TM gap above band 2 of a rectangular photonic crystal of round rods, with plane group p2mg

Light in the plane of an infinite crystal obeys −∇²E = (2πν)² εE, for the field perpendicular to the plane, where ν is 1 over the vacuum wavelength. The cell is spanned by perpendicular vectors of lengths 1 and 0.8. With centres in fractional coordinates, ε = 16 in discs of radius 0.11 centred at (1/4, 0.95) and (3/4, 0.05); and ε = 1 elsewhere. Bound max ν₂(k) and min ν₃(k) over the Brillouin zone.

Bounds, including that on |k|, are rounded outwards (lower ones down, upper ones up). So are the percentages that bound gap/midgap, which come from the printed bounds on ν.

Wave vectors are listed in the reciprocal basis, so exp(2πi G·r) is periodic for integers G = (h, j), and |G|² = h² + 1.5625j². The discs fill f = 2×π×0.11²/0.8 ≈ 0.09503 of the cell. So ε has mean 2.425 and Fourier coefficients 15 × f F S, where F = 2J₁(x)/x at x = 2π|G| × radius, and S is the mean of exp(−2πi G·r) over the centres. These are the first few, with each entry calculated from unrounded values:

G | G² | x | F | S | coefficient
(1, 0) | 1 | 0.69 | 0.941 | 0 | 0
(0, 1) | 1.5625 | 0.86 | 0.910 | 0.951 | 1.233
(1, 1) | 2.5625 | 1.11 | 0.855 | 0.309 | 0.376
(2, 0) | 4 | 1.38 | 0.779 | −1 | −1.111
(2, 1) | 5.5625 | 1.63 | 0.703 | −0.951 | −0.953
(0, 2) | 6.25 | 1.73 | 0.670 | 0.809 | 0.773
(1, 2) | 7.25 | 1.86 | 0.625 | 0.588 | 0.524

Write [g] for a function's matrix in the kept plane waves. Ritz's method, with [ε], gives upper bounds. By Cauchy–Schwarz, multiplication by a positive g is at least the operator that is [1/g]⁻¹ on those waves and 0 on the rest. Apply that to g = c − ε, with a constant c > 16. The omitted waves then decouple and see ε = c. So replacing [ε] by c − [1/g]⁻¹ gives lower bounds, so long as each omitted wave has |k + G|² ≥ cν².

Symmetry and time reversal leave 1/4 of the zone, a quadrilateral with corners Γ = (0, 0), X = (1/2, 0), Y = (0, 1/2) and S = (1/2, 1/2). There |k| ≤ 0.801, so c = (least omitted |G| − 0.801)²/0.83², rounded down, serves up to ν = 0.83. Where a coarse search puts the edges:

waves | next G² | c | ν₂ at (0, 3/8) | ν₃ at Y | time
15 | 6.25 | 4.19 | ≤ 0.457, no lower bound | ≤ 0.604, no lower bound | 3 ms
47 | 18.0625 | 17.2 | [0.374, 0.430] | [0.510, 0.590] | 7 ms
133 | 55.0625 | 63.6 | [0.4237, 0.4284] | [0.5807, 0.5847] | 28 ms
353 | 140.5625 | 177 | [0.42718, 0.42807] | [0.58359, 0.58436] | 0.3 s

With 353 waves, the symmetry points and corners have:

k | vacuum ν² | ν₂ | ν₃
Γ | 0, 1 (×2) | [0.422, 0.424] | [0.745, 0.748]
X | 1/4 (×2), 29/16 (×4) | [0.292, 0.294] | [0.776, 0.779]
Y | 0.39 (×2), 1.39 (×4) | [0.425, 0.427] | [0.583, 0.585]
S | 0.64 (×4) | [0.367, 0.369] | [0.700, 0.702]

The quadratic form is convex in k. So on a triangle, the top Ritz value in the centre's two lowest states is greatest at a corner, and bounds ν₂ from above. Five triangles give ν₂ ≤ 0.4576:

corners | its ν there
Γ, Y, (1/4, 1/4) | 0.4397, 0.4523, 0.4162
Γ, (1/4, 0), (1/4, 1/4) | 0.4425, 0.3942, 0.4068
(1/4, 0), X, (1/4, 1/4) | 0.3920, 0.3106, 0.4136
(1/4, 1/4), Y, S | 0.4144, 0.4576, 0.3998
(1/4, 1/4), X, S | 0.4122, 0.3173, 0.4273

For ν₃, take the lower-bound form, replace it by its tangent in k at the centre, and add a large penalty, of rank two, on its own two lowest states there. The least eigenvalue is then at most ν₃², and concave in k, so it's least at a corner. Five triangles give ν₃ ≥ 0.5285:

corners | its ν there
Γ, (0, 1/4), (1/4, 1/4) | 0.7307, 0.6527, 0.6644
Γ, X, S | 0.6773, 0.7442, 0.5615
(0, 1/4), Y, (1/4, 1/4) | 0.6501, 0.5285, 0.6622
(1/4, 1/4), Y, (1/4, 1/2) | 0.6436, 0.5510, 0.5978
(1/4, 1/4), (1/4, 1/2), S | 0.6394, 0.5993, 0.6753

Now bisect the worst cell repeatedly, each half keeping its parent's bound if that is better.

triangles | max ν₂ ≤ | min ν₃ ≥ | gap/midgap ≥ | time
2 + 2 | 0.4816 | 0.5148 | 6.6% | 0.1 s
5 + 5 | 0.4576 | 0.5285 | 14.3% | 0.4 s
20 + 20 | 0.4303 | 0.5830 | 30.1% | 1.8 s
80 + 80 | 0.4283 | 0.5835 | 30.6% | 8.5 s

So 0.4283 < ν < 0.5835 has no TM mode. Conversely ν₂ ≥ 0.42718 at (0, 3/8) and ν₃ ≤ 0.58436 at Y, which encloses both edges and limits the ratio to 31.1%. Before rounding, the cutoff's uncertainty in those two levels makes up 90% of the enclosures' combined width. Those two Ritz states hold 93% and 29% of their electric energy where ε = 16.

TE modes fill this gap: band 1 runs from 0 at Γ to above 0.682 at S.

With 147 waves and other sizes:

radius | max ν₂ | min ν₃
0.095 | [0.457, 0.468] | [0.606, 0.611]
0.105 | [0.431, 0.441] | [0.588, 0.595]
0.115 | [0.410, 0.419] | [0.567, 0.575]
0.125 | [0.393, 0.400] | [0.544, 0.552]

Raising ε anywhere lowers every frequency, so 0.468 < ν < 0.544 stays free of TM modes even if each radius errs independently by up to 0.015.